Bounds on ground-state correlations in the depleted Kondo model on the chain at n = 1

Spin-½ electrons move on an infinite one-dimensional lattice with sites A and B in each cell. Each site i of kind A also has a localized spin ½, labelled i′. Each cell's bonds, with the far end's cell offset in brackets, are A–B, B–A(1). Each site has two bonds.

  H = −Σ_bonds t T_ij + Σ_sites J_K S_i·S_i′,

with T_ij = Σ_σ (c†_iσ c_jσ + h.c.), q_i = n_i − 1 and S_i the spin at i. Here t = 1; J_K = −4 on A; J_K = 0 on B. There is n = 1 electron per site, and e is the ground-state energy per site. What can be proved about ⟨S(A0)·S(A0′)⟩ and ⟨q(B0)²⟩ and about other local means, in any ground state averaged over the translations and point symmetries of H? Sites are named by position, so B1 is site B of cell 1.

Bounds and proved ranges are rounded outwards (lower ends down, upper ends up). Percentages and ratios come from the printed numbers.

Averaging also over spin rotations and the particle–hole symmetry changes none of the means bounded here. The state's expectation values (moments) have the given density, and obey four more kinds of constraint. Minimizing and maximizing a mean over all symmetric moments that do so is a semidefinite program, whose dual certifies the range.

Positivity: ⟨O†O⟩ ≥ 0 for every O on one bond, and for all linear combinations of the following. Operators are taken from windows: those of radius 0 to 4, counted in bonds, around the site B0 hold 1, 3, 5, 7 and 9 sites. The largest supplies c_i; {b_i, S_i′ c_i}. That of radius 3 supplies S_i; {n_i, n_i², S_i S_i′}; c_i c_i; c†_i c_j; c_i c_j; q_i c_j; S_i c_j; c†_i c_j c_j; S_i S_j; S_i c_l. Here a pair i, j is a bond; l is two bonds from i; b_iσ = (2n_i,−σ − 1)c_iσ. Adjoints and all spin components are included, and an index may be primed. Positivity is also imposed for all O on the sites A0 B0 A1 and B0 A1 B1. These involve 766 moments and give e ≥ −1.4724.

Energy: a ground state lies below every trial state. Uncorrelated sites, filled at random so as to minimize just the on-site terms, have energy −0.5. A Fermi sea among frozen local spins (a net spin of 0.25 per site) gives e ≤ −1.4028. Matrix-product states of bond dimension 16, 40 and 100 give e ≤ −1.4488, −1.4535 and −1.4539, the last with Sᶻ = 1/2 per cell. So the moments' energy is held below −1.4539.

Stationarity: ⟨[H, O]⟩ = 0 for every number-conserving O. A search among O of low degree gave 21 independent equations with no new moments, raising the bound to −1.4712.

Stability: the state is a ground state of H − μN for some chemical potential μ, so ⟨O†[H − μN, O]⟩ ≥ 0. This is imposed for linear combinations of one-site operators from the window of radius 3. Particle–hole symmetry allows μ = 0, so they may add or remove particles. For Hermitian O it is the sum rule ⟨[O, [H, O]]⟩ ≥ 0:
  O = q(A0) gives 2⟨T(A0,B0)⟩ ≥ 0;
  O = Sᶻ(A0) gives (8/3)⟨S(A0)·S(A0′)⟩ + 0.5⟨T(A0,B0)⟩ ≥ 0.

The table has the proved ranges as constraints are added, and then as some are weakened again.
constraints | ⟨S(A0)·S(A0′)⟩ | ⟨q(B0)²⟩ | seconds
single bonds and energy | −0.1993 to 0.2274 | 0.084 to 0.849 | <0.1
positivity and energy | 0.1010 to 0.1625 | 0.327 to 0.605 | 4
+ stationarity | 0.1174 to 0.1411 | 0.378 to 0.556 | 4
+ stability | 0.1191 to 0.1411 | 0.378 to 0.556 | 4
all four, with the mean-field ceiling −1.4028 | 0.1154 to 0.1485 | 0.340 to 0.593 | 4
no energy ceiling | 0.1154 to 0.1487 | 0.326 to 0.610 | 4
no energy ceiling and no stability | −0.6542 to 0.2500 | 0.000 to 1.000 | 3
For ⟨S(A0)·S(A0′)⟩, stationarity narrows the range by 61%, and stability then narrows it by 7.2%. With no ceiling it is 1.5 times as wide, and there stability cuts 96% of the range. For ⟨q(B0)²⟩, stationarity narrows the range by 36%. With no ceiling it is 1.6 times as wide, and there stability cuts 72% of the range.

With all constraints, and P_ij = c†_i↑ c†_i↓ c_j↓ c_j↑ + h.c., the proved ranges are these, beside uncertified values.
mean | bonds apart | proved range | best trial state | mean field
⟨q(B0)²⟩ | 0 | 0.378 to 0.556 | 0.447 | 0.411
⟨q(A0)²⟩ | 0 | 0.370 to 0.444 | 0.396 | 0.405
⟨T(A0,B0)⟩ | 1 | 1.171 to 1.219 | 1.186 | 1.184
⟨T(A0,B1)⟩ | 3 | −0.481 to −0.272 | −0.342 | −0.301
⟨S(A0)·S(A0′)⟩ | 0 | 0.1191 to 0.1411 | 0.1341 | 0.1093
⟨S(A0)·S(B0)⟩ | 1 | −0.213 to −0.120 | −0.169 | −0.178
⟨S(A0′)·S(A1′)⟩ | 2 | −0.595 to 0.249 | 0.218 | 0.250
⟨S(B0)·S(B1)⟩ | 2 | −0.069 to 0.086 | 0.029 | 0.046
⟨S(A0)·S(A1)⟩ | 2 | −0.072 to 0.072 | 0.032 | 0.050
⟨q(A0) q(B0)⟩ | 1 | −0.233 to −0.112 | −0.168 | −0.175
⟨q(B0) q(B1)⟩ | 2 | −0.164 to 0.118 | −0.018 | −0.008
⟨q(A0) q(A1)⟩ | 2 | −0.094 to 0.068 | −0.007 | −0.010
⟨q(A0) q(B1)⟩ | 3 | −0.174 to 0.160 | −0.013 | −0.011
⟨P(A0,B0)⟩ | 1 | 0.122 to 0.213 | 0.168 | 0.175
⟨P(B0,B1)⟩ | 2 | −0.141 to 0.110 | −0.018 | −0.008
⟨P(A0,A1)⟩ | 2 | −0.087 to 0.062 | −0.007 | −0.010

The sign of the spin correlation is antiferromagnetic for ⟨S(A0)·S(B0)⟩, and ferromagnetic for ⟨S(A0)·S(A0′)⟩, and left open for ⟨S(A0′)·S(A1′)⟩, ⟨S(B0)·S(B1)⟩ and ⟨S(A0)·S(A1)⟩. The ranges exclude the mean-field value of ⟨S(A0)·S(A0′)⟩ and ⟨S(A0′)·S(A1′)⟩. The energy itself is known to 1.8% of the 0.9539 gained over the uncorrelated sites: −1.4712 ≤ e ≤ −1.4539.